Three-photon Rabi model: can a converged truncation be trusted?

A doublet (σz = ±1, σ₊ = σ₋† = |↑⟩⟨↓|) couples to an untruncated oscillator a. In units of a's quantum,
H = a†a + σz + 0.1(a³ + a†³)(σ₊ + σ₋).
Among the states that H connects to |0,↓⟩ (no quanta), the lowest level seems to settle when a few are kept. Is that plateau the sector's ground energy?

Bounds are rounded outwards (lower ones down, upper ones up).

a³σ₊ annihilates |0,↓⟩, and a†³σ₊ and a†³σ₋ alternately generate |0,↓⟩, |3,↑⟩, |6,↓⟩, |9,↑⟩, |12,↓⟩, …. In this chain d(n) = ⟨n|H|n⟩ and β(n) = ⟨n−1|H|n⟩², counting sites from 0.
|6j,↓⟩: d(2j) = 6j − 1, β(2j) = 0.01(6j)(6j−1)(6j−2).
|6j+3,↑⟩: d(2j+1) = (6j+3) + 1 = 6j + 4, β(2j+1) = 0.01(6j+3)(6j+2)(6j+1).
Thus d = −1, 4, 5, 10, 11, 16, 17, 22, … and β = 0, 0.06, 1.2, 5.04, 13.2, 27.3, 48.96, 79.8, ….

Cut after sites 1, 2, 3, 4, 6 and 8, the chain gives the upper bounds −1.01197133, −1.01246654, −1.01250916, −1.01251434, −1.01251547 and −1.01251556.

Further along, a flat wave of alternating sign has about this energy:
n | (d(n) + d(n+1))/2 | β(n+1) | β(n+2) | mean d minus both √β
2 | 7.5 | 5.04 | 13.2 | 1.62
4 | 13.5 | 27.3 | 48.96 | 1.28
10 | 31.5 | 327.36 | 428.4 | −7.29
20 | 61.5 | 2382.66 | 2745.6 | −39.7
40 | 121.5 | 18157.26 | 19530 | −153
100 | 301.5 | 275433.06 | 283723.2 | −756

Far out, d grows as 6j and √β as √2.16·j^(3/2). Put the amplitudes 1, −1, … on the 2 sites from n = 2j, which have one link between them. The energy is (Σd − 2Σ√β)/2:
j | Σd | Σ√β ≥ | energy ≤
2 | 27 | 5.22 | 8.3
10 | 123 | 48.81 | 12.7
20 | 243 | 134.74 | −13.2
40 | 483 | 376.46 | −134.9
200 | 2403 | 4167.31 | −2965.8
Its leading term is (0 − 2·√2.16/2)j^(3/2) ≈ −1.47j^(3/2), which tends to −∞. So H has no lower bound in this sector, and −1.01251556 is not a ground-state energy.

Longer cuts give −1.01251556 after site 9, −5.5 after site 15 and −57 after site 30.